Density-matrix bounds for HNC⁺ as the C–N bond stretches, (7e, 7o)

The model geometry is linear, with these bond lengths in Å: C–N 1.14; N–H 1.03. From there C–N is set to r = 1, 1.14, 1.4, 1.7, 1.9, 2.3 and 2.9 Å, the pieces moving rigidly. At each point H is the Coulomb Hamiltonian of 7 electrons in the 7 natural orbitals of a ²A₁ CASSCF/cc-pVDZ solution, with 3 inner orbitals (3 a₁) kept full. The orbitals are instead those of ²B₁ at 1.7, 1.9, 2.3 and 2.9 Å. This finite model is defined by its integrals in double precision, and its lower bounds say nothing about the continuum.

Orbitals at 1.14 Å (C2v labels; main atomic weights):
1 (a₁): σ(C–N); N 2p 39%, C 2s 25%, N 2s 18%
2 (b₁), 3 (b₂): π(C–N); N 2p 60%, C 2p 39%
4 (a₁): σ on C; C 2s 50%, C 2p 48%
5 (b₁), 6 (b₂): π*(C–N); C 2p 59%, N 2p 39%
7 (a₁): σ*(C–N); C 2p 31%, N 2s 29%, C 2s 23%

E(r) is H's lowest doublet eigenvalue, in millihartree (mEh) from −92.456 hartree. The correlation energy will mean its depth below Φ, the high-spin determinant of these orbitals with most weight in that state. How do the lower bounds hold up along this path, and what do they prove about its shape?

Energy bounds are rounded outwards (lower ones down, upper ones up). The gaps and percentages that follow come from the printed numbers.

⟨H⟩ is linear in the one- and two-electron density matrices (the moments), so its minimum under conditions that every state obeys is a lower bound, here certified in interval arithmetic. The minimizing moments are called the optimum. With annihilators a, occupations n = a†a and their total N, ⟨B†B⟩ ≥ 0 for any linear combination B of monomials aa (D), a†a† (Q) or a†a (G). For aaa (T1) or a†aa (T2), the three-electron terms cancel in ⟨B†B + BB†⟩ ≥ 0. With S_z = S = 1/2, the sum rules are ⟨X(N↑ − 4)⟩ = ⟨X(N↓ − 3)⟩ = ⟨XS₊⟩ = 0 for X = 1 or a†a.

Full CI gives the trial state Ψ, which is numerically exact, so the gaps below are the lower bounds' own slack.
r | state | natural occupations | weight of Φ | correlation energy | E ≤
1 Å | ²A₁ | 1.99 1.95 1.95 1.00 0.05 0.05 0.01 | 0.94 | 109 | −56.789
1.14 Å | ²A₁ | 1.98 1.93 1.93 1.00 0.07 0.07 0.02 | 0.91 | 137 | −136.219
1.4 Å | ²A₁ | 1.96 1.84 1.84 1.01 0.16 0.16 0.03 | 0.81 | 203 | −54.44
1.7 Å | ²B₁ | 1.96 1.91 1.74 0.98 0.26 0.08 0.07 | 0.78 | 173 | 27.59
1.9 Å | ²B₁ | 1.96 1.90 1.52 0.99 0.49 0.08 0.07 | 0.64 | 210 | 64.29
2.3 Å | ²B₁ | 1.96 1.91 1.20 1.00 0.80 0.08 0.05 | 0.45 | 263 | 106.79
2.9 Å | ²B₁ | 2.00 1.91 1.05 1.00 0.95 0.05 0.05 | 0.38 | 296 | 139.16
At 2.3 Å and 2.9 Å, Φ is a poor reference. It may lie well above the Hartree–Fock determinant, which would make the relative gaps there look smaller.

Lower bounds, with each gap as a share of the correlation energy:
r | DQ | DQG | DQG+T1 | DQG+T1+T2
1 Å | −504 (410%) | −63.37 (6.0%) | −59.98 (2.9%) | −57.255 (0.43%)
1.14 Å | −762 (457%) | −146.55 (7.5%) | −141.28 (3.7%) | −137.113 (0.65%)
1.4 Å | −1066 (498%) | −86.6 (16%) | −69.71 (7.5%) | −57.30 (1.4%)
1.7 Å | −1312 (774%) | −13.8 (24%) | 9.70 (10%) | 24.05 (2.0%)
1.9 Å | −1457 (724%) | 26.1 (18%) | 45.37 (9.0%) | 60.31 (1.9%)
2.3 Å | −1653 (669%) | 74.5 (12%) | 90.64 (6.1%) | 104.21 (0.98%)
2.9 Å | −1834 (667%) | 108.4 (10%) | 118.1 (7.1%) | 130.84 (2.8%)
mean seconds | 0.2 | 0.3 | 0.7 | 3.5

Next is the DQG optimum, uncertified. An eigenvalue is the least value of a condition's mean square over B with coefficients of norm 1 (– if above −10⁻⁵). At 1.4 Å, 1.7 Å, 1.9 Å, 2.3 Å and 2.9 Å another doublet is so close that the optimum may resemble a mixture of states.
r | DQG gap | largest difference from Ψ's occupations | T1 eigenvalue | T2 eigenvalue | gap closed by T1
1 Å | 6.581 | 0.0066 | −0.0045 | −0.0068 | 52%
1.14 Å | 10.331 | 0.017 | −0.0089 | −0.013 | 51%
1.4 Å | 32.16 | 0.37 | −0.032 | −0.041 | 53%
1.7 Å | 41.39 | 0.29 | −0.043 | −0.051 | 57%
1.9 Å | 38.19 | 0.25 | −0.042 | −0.054 | 50%
2.3 Å | 32.29 | 0.31 | −0.035 | −0.053 | 50%
2.9 Å | 30.76 | 0.37 | −0.038 | −0.055 | 32%

At 1.14 Å, Ψ has the leading weights |2221000⟩ 0.909, |2111110⟩ 0.019, |2021200⟩ 0.016 (digits are occupations of that point's natural orbitals, in order). The DQG optimum violates T1, for example on orbitals 4 [σ on C] and 5 [π*(C–N)]. For B = a₅↓a₄↓a₄↑ (braces are anticommutators), {B†, B} = n₄↑n₄↓n₅↓ + (1−n₄↑)(1−n₄↓)(1−n₅↓) = 1 − n₄↑ − n₄↓ − n₅↓ + n₄↑n₄↓ + n₄↑n₅↓ + n₄↓n₅↓ has the mean 0.001 in Ψ, but −0.006 in that optimum. Alone, this inequality gives E ≥ −146.42, closing 1.3% of the gap.

That optimum also violates T2, for example on orbitals 2, 3 [π(C–N)] and 4 [σ on C]. For B = a†₄↑a₃↓a₂↓, {B†, B} = n₂↓n₃↓(1−n₄↑) + (1−n₂↓)(1−n₃↓)n₄↑ = n₄↑ + n₂↓n₃↓ − n₂↓n₄↑ − n₃↓n₄↑ has the mean 0.005 in Ψ, but −0.007 in that optimum. Alone, this inequality gives E ≥ −146.46, closing 0.9% of the gap.

At 1.7 Å, where the DQG gap is largest in mEh, Ψ has the leading weights |2221000⟩ 0.780, |2201200⟩ 0.077, |2211100⟩ 0.041. The DQG optimum violates T2, for example on orbitals 1 [σ(C–N)] and 2, 7 [σ*(C–N)]. Take B₁ = a†₇↑a₂↓a₁↓ and B₂ = a†₂↑a₇↓a₁↓.
rounded mean of | Ψ | DQG
{B₁†, B₁} = n₁↓n₂↓(1−n₇↑) + (1−n₁↓)(1−n₂↓)n₇↑ = n₇↑ + n₁↓n₂↓ − n₁↓n₇↑ − n₂↓n₇↑ | 0.919 | 0.887
{B₂†, B₂} = n₁↓(1−n₂↑)n₇↓ + (1−n₁↓)n₂↑(1−n₇↓) | 0.014 | 0.005
{B₁†, B₂} = −[n₁↓ + (1−n₁↓)]a†₂↑a†₂↓a₇↓a₇↑ = −a†₂↑a†₂↓a₇↓a₇↑ | 0.085 | 0.111
In the last column the cross term's size exceeds the Cauchy–Schwarz limit √(0.887×0.005) = 0.067. For B = B₁ − 6B₂, ⟨B†B + BB†⟩ = 0.887 + 36×0.005 − 12×0.111 = −0.265, against 0.403 in Ψ. Alone, this 2×2 block gives E ≥ −13.6, closing 0.5% of the gap.

That optimum also violates T1, for example on orbitals 4 [N 2pπ] and 6 [C 2pπ]. For B = a₆↑a₄↓a₄↑, {B†, B} = n₄↑n₄↓n₆↑ + (1−n₄↑)(1−n₄↓)(1−n₆↑) = 1 − n₄↑ − n₄↓ − n₆↑ + n₄↑n₄↓ + n₄↑n₆↑ + n₄↓n₆↑ has the mean 0.006 in Ψ, but −0.012 in that optimum. Alone, this inequality gains next to nothing.

At 2.9 Å, Ψ has the leading weights |2221000⟩ 0.383, |2201200⟩ 0.332, |2211100⟩ 0.235. The DQG optimum violates T1, for example on orbitals 2 [C 2sσ], 6 [C 2pπ] and 7 [C 2pσ]. For B = a₇↓a₆↑a₂↓, {B†, B} = n₂↓n₆↑n₇↓ + (1−n₂↓)(1−n₆↑)(1−n₇↓) = 1 − n₂↓ − n₆↑ − n₇↓ + n₂↓n₆↑ + n₂↓n₇↓ + n₆↑n₇↓ has the rounded mean 0.000 in Ψ, but −0.019 in that optimum. Alone, this inequality gains next to nothing.

One point's lower bound and another's upper bound enclose E(2.9 Å) − E(1.14 Å), which the trial energies put at 275.379.
conditions | at least | at most | width over that
DQG | 108.4 − (−136.219) = 244.619 | 139.16 − (−146.55) = 285.71 | 15%
DQG+T1 | 118.1 − (−136.219) = 254.319 | 139.16 − (−141.28) = 280.44 | 9.5%
DQG+T1+T2 | 130.84 − (−136.219) = 267.059 | 139.16 − (−137.113) = 276.273 | 3.3%
DQG proves that 1.14 Å is the lowest of these points in this orbital space, whereas DQ cannot rule out 1 Å, 1.4 Å, 1.7 Å, 1.9 Å, 2.3 Å or 2.9 Å.